A trapped particle with a non-parabolic dispersion

(a) A particle on the line has the energy K + x², with ħ = 1 and K = p⁴/4 − p³/2 − p/4, where p is its momentum. Enclose its lowest level, written E₀.
(b) As in (a), with K = 4p⁴ − p³/2 − p/4.
(c) As in (a), with K = 9p⁴ − p³/2 − p/4.

Bounds are rounded outwards (lower ones down, upper ones up). Gaps and percentages come from the rounded numbers as printed.

(a) In momentum space the trap acts as the kinetic energy and K as the potential. Renaming p as x gives H = −d²/dx² + V. Here V = x⁴/4 − x³/2 − x/4.

For real W(x), integrating ‖ψ′ + Wψ‖² by parts gives H = A†A + U, with A = d/dx + W and U = V + W′ − W². As A†A ≥ 0, E₀ ≥ inf U, and a number lies under U if the difference can be written with no negative term.

With W = ax², U = (1/4 − a²)x⁴ − x³/2 + (2a − 1/4)x, and inf U is largest near a = 0.197. For W = x²/4,
  W′ = x/2 and W² = x⁴/16
  U = 3x⁴/16 − x³/2 + x/4
  U + 21/40 = 3x⁴/16 − x³/2 + x/4 + 21/40 = (3/16)(x² − 4x/3 − 7/6)² + (5/48)(x − 8/5)² + 1/320 ≥ 0
so E₀ ≥ −21/40 = −0.525.

With W = bx² + a, U = (1/4 − b²)x⁴ − x³/2 − 2abx² + (2b − 1/4)x − a², and inf U is largest near a = −0.284 and b = 0.256. For W = x²/4 − 1/4,
  W′ = x/2 and W² = x⁴/16 − x²/8 + 1/16
  U = 3x⁴/16 − x³/2 + x²/8 + x/4 − 1/16
  U + 3/16 = 3x⁴/16 − x³/2 + x²/8 + x/4 + 1/8 = (3/16)(x² − 4x/3 − 2/3)² + (1/24)(x − 1)² ≥ 0
so E₀ ≥ −3/16 > −0.188.

Upper bound. The mean energy of any trial state is at least E₀. Take ψ = φ = e^(−(x − 1)²/2), so that ψ′/φ = 1 − x. Averaging over the normalized φ², x is Gaussian with mean 1 and variance 1/2, so ⟨x⟩ = 1, ⟨x²⟩ = 3/2, ⟨x³⟩ = 5/2 and ⟨x⁴⟩ = 19/4. Then
  kinetic = ⟨x² − 2x + 1⟩ = 3/2 − 2 + 1 = 1/2
  potential = ⟨x⁴/4 − x³/2 − x/4⟩ = 19/16 − 5/4 − 1/4 = −5/16
and E₀ ≤ 1/2 − 5/16 = 3/16 < 0.188.

So −0.188 ≤ E₀ ≤ 0.188, a gap of 40% of the zero-point energy (0.946). Numerically (uncertified) E₀ ≈ 0.1364. On the same scale the lower bounds −0.525 and −0.188 miss it by 70% and 34%, and the upper by 5.5%.

(b) Here V = 4x⁴ − x³/2 − x/4.

With W = ax, U = 4x⁴ − x³/2 − a²x² − x/4 + a, and inf U is largest near a = 1.45. For W = 3x/2,
  W′ = 3/2 and W² = 9x²/4
  U = 4x⁴ − x³/2 − 9x²/4 − x/4 + 3/2
  U − 11/12 = 4x⁴ − x³/2 − 9x²/4 − x/4 + 7/12 = 4(x² − x/16 − 1/3)² + (5/16)(x − 2/3)² + 17x²/192 ≥ 0
so E₀ ≥ 11/12 > 0.91.

Upper bound. Take ψ = φ = e^(−7x²/6), so that ψ′/φ = −7x/3. Averaging over the normalized φ², x is Gaussian with mean 0 and variance 3/14, so ⟨x⟩ = 0, ⟨x²⟩ = 3/14, ⟨x³⟩ = 0 and ⟨x⁴⟩ = 27/196. Then
  kinetic = ⟨49x²/9⟩ = 7/6
  potential = ⟨4x⁴ − x³/2 − x/4⟩ = 27/49
and E₀ ≤ 7/6 + 27/49 = 505/294 < 1.72.

So 0.91 ≤ E₀ ≤ 1.72, a gap of 47% of the zero-point energy (1.72). Numerically (uncertified) E₀ ≈ 1.667. On the same scale the lower bound misses it by 44%, and the upper by 3.1%.

(c) Here V = 9x⁴ − x³/2 − x/4.

With W = ax, U = 9x⁴ − x³/2 − a²x² − x/4 + a, and inf U is largest near a = 1.98. For W = 2x,
  W′ = 2 and W² = 4x²
  U = 9x⁴ − x³/2 − 4x² − x/4 + 2
  U − 4/3 = 9x⁴ − x³/2 − 4x² − x/4 + 2/3 = 9(x² − x/36 − 1/4)² + (27/80)(x − 5/9)² + 7x²/45 ≥ 0
so E₀ ≥ 4/3 > 1.33.

Upper bound. Take ψ = φ = e^(−3x²/2), so that ψ′/φ = −3x. Averaging over the normalized φ², x is Gaussian with mean 0 and variance 1/6, so ⟨x⟩ = 0, ⟨x²⟩ = 1/6, ⟨x³⟩ = 0 and ⟨x⁴⟩ = 1/12. Then
  kinetic = ⟨9x²⟩ = 3/2
  potential = ⟨9x⁴ − x³/2 − x/4⟩ = 3/4
and E₀ ≤ 3/2 + 3/4 = 9/4 = 2.25.

So 1.33 ≤ E₀ ≤ 2.25, a gap of 41% of the zero-point energy (2.24). Numerically (uncertified) E₀ ≈ 2.198. On the same scale the lower bound misses it by 39%, and the upper by 2.3%.